Density-matrix conditions for a seven-site cluster with 10 bonds in the Hubbard model

The seven sites have one orbital each, and the 10 bonds are 1–2–3–4–5, 6–7, 1–4, 1–5, 1–6, 1–7 and 3–5. The Hamiltonian is H = −t Σ hᵢⱼ + U Σ nᵢ↑nᵢ↓, where hᵢⱼ = Σσ (c†ᵢσ cⱼσ + h.c.) hops along a bond. Here t = 1 and U = 2, so energies are in units of t.

We bound E₀, the lowest energy of this finite lattice model with four electrons and any spin, by minimizing ⟨H⟩ under conditions that every two-electron density matrix obeys. The dual solutions are verified in interval arithmetic.

Bounds are rounded outwards (lower ones down, upper ones up). Gaps, gains and their percentages come from the printed numbers.

The one-electron levels are −3.105, −1.523, −0.313, 0.570, 1 (twice) and 2.370, so four free electrons close a shell below a gap of 1.210. The best determinant found gives E₀ ≤ −8.0124 and a Lanczos vector of spin 0 over 441 determinants gives E₀ ≤ −8.2320, a correlation energy of 0.2196.

Averaged over spin rotations and the four permutations of the sites that preserve H, the one- and two-electron density matrices have 287 distinct entries, which fix ⟨H⟩ and are tied by ⟨Σnᵢ⟩ = 4 and ⟨c†c(Σnᵢ − 4)⟩ = 0. Condition D asks for ⟨A†A⟩ ≥ 0 for every combination A of products cc, which gives blocks of 28 singlet and 21 triplet pairs. Alone, it lets all 6 electron pairs take the ground state of two electrons with the one-body terms divided by 3. That energy is at least −1.8722 for a singlet and −1.5426 for a triplet, so E₀ ≥ 6×(−1.8722) = −11.2332. This puts 3.82 electrons in one orbital.

Q does the same for c†c†, and G for c†c less a constant, with 49 charge and 49 spin operators. T1 and T2 ask for ⟨A†A + AA†⟩ ≥ 0 with A made of ccc or of c†cc, in which three-electron terms cancel; T2 has 343 spin-½ and 147 spin-3/2 operators. Symmetry splits the blocks further.

conditions | largest block | seconds | E₀ ≥ | gap/correlation energy
DQ | 17 | 0.1 | −8.480 | 113%
DG | 27 | 0.2 | −8.2490 | 7.7%
DQG | 27 | 0.2 | −8.2433 | 5.1%
DQG + T1 | 50 | 0.4 | −8.2390 | 3.2%
DQG + T2 terms within a bond | 41 | 0.3 | −8.2432 | 5.1%
DQG + T2 terms on any two sites | 71 | 0.4 | −8.2398 | 3.6%
DQG + T1 + T2 | 155 | 3.3 | −8.2324 | 0.18%

The optima found violate the missing conditions by these lowest eigenvalues, for A with a unit vector of coefficients over distinct products of spin orbitals.

optimum | Q (singlet, triplet) | G (charge, spin) | T1 (spin ½, 3/2) | T2 (spin ½, 3/2)
D | −0.96, −0.96 | −0.34, −3.8 | −0.98, −0.98 | −3.8, −3.8
DQ | imposed | −0.030, −0.064 | −0.021, −0.013 | −0.072, −0.076
DG | −0.010, ≥ 0 | imposed | −0.010, ≥ 0 | −0.015, −0.0043
DQG | imposed | imposed | −0.0027, −0.00022 | −0.0044, −0.0024
DQG + T1 | imposed | imposed | imposed | −0.0024, −0.0016

A most violated T2 operator at the DQG optimum has 2%, 57% and 41% of its weight on one, two and three sites. Of the 0.0109 that T1 and T2 gain together, T1 alone brings 39% and T2 within bonds 1%. Taking one block out of DQG lowers its unrounded bound by 0.085 for G's spin block, 0.063 for D's singlets, 0.006 for Q's singlets, 0.003 for G's charge block and 0.001 for D's triplets, and by under 0.001 for Q's triplets. Some of the uncertified optimal moments compare with the symmetry-averaged trial state's as follows.

moment | DQ | DQG | all five | trial state
⟨n₁⟩ | 0.707 | 0.708 | 0.706 | 0.706
⟨n₂⟩ | 0.225 | 0.226 | 0.225 | 0.225
⟨n₃⟩ | 0.618 | 0.621 | 0.621 | 0.621
⟨n₄⟩ | 0.528 | 0.517 | 0.517 | 0.517
⟨n₆⟩ | 0.698 | 0.706 | 0.707 | 0.707
⟨n₁↑n₁↓⟩ | 0.056 | 0.091 | 0.095 | 0.095
⟨n₂↑n₂↓⟩ | 0.001 | 0.005 | 0.006 | 0.006
⟨n₃↑n₃↓⟩ | 0.039 | 0.063 | 0.064 | 0.065
⟨n₄↑n₄↓⟩ | 0.020 | 0.042 | 0.044 | 0.044
⟨n₆↑n₆↓⟩ | 0.053 | 0.077 | 0.079 | 0.079
⟨h₁₂⟩ | 0.540 | 0.546 | 0.542 | 0.541
⟨h₁₄⟩ | 0.564 | 0.573 | 0.570 | 0.570
⟨h₁₆⟩ | 1.100 | 1.113 | 1.118 | 1.118
⟨h₂₃⟩ | 0.626 | 0.631 | 0.633 | 0.633
⟨h₃₄⟩ | 1.054 | 1.060 | 1.063 | 1.063
⟨S₁·S₂⟩ | −0.030 | −0.030 | −0.030 | −0.030
⟨S₁·S₄⟩ | −0.049 | −0.038 | −0.035 | −0.035
⟨S₁·S₆⟩ | −0.181 | −0.144 | −0.143 | −0.143
⟨S₂·S₃⟩ | −0.034 | −0.036 | −0.036 | −0.036
natural occupation 1 | 1.974 | 1.979 | 1.978 | 1.978
natural occupation 2 | 1.924 | 1.949 | 1.955 | 1.956
natural occupation 3 | 0.026 | 0.028 | 0.027 | 0.027
natural occupation 4 | 0.026 | 0.020 | 0.018 | 0.018

As U varies, the first three rungs give these lower bounds.

U | best determinant | trial spin | E₀ ≤ | DQ | DG | DQG | last gap/correlation energy
−4 | −11.969 | 0 | −12.927 | −26.036 | −13.005 | −13.000 | 7.6%
1 | −8.6316 | 0 | −8.6899 | −8.778 | −8.6941 | −8.6927 | 4.8%
2 | −8.0124 | 0 | −8.2320 | −8.480 | −8.2490 | −8.2433 | 5.1%
4 | −6.785 | 0 | −7.560 | −8.136 | −7.627 | −7.608 | 6.2%
8 | −5.339 | 0 | −6.800 | −7.835 | −7.012 | −6.969 | 12%
16 | −4.531 | 0 | −6.171 | −7.639 | −6.611 | −6.571 | 24%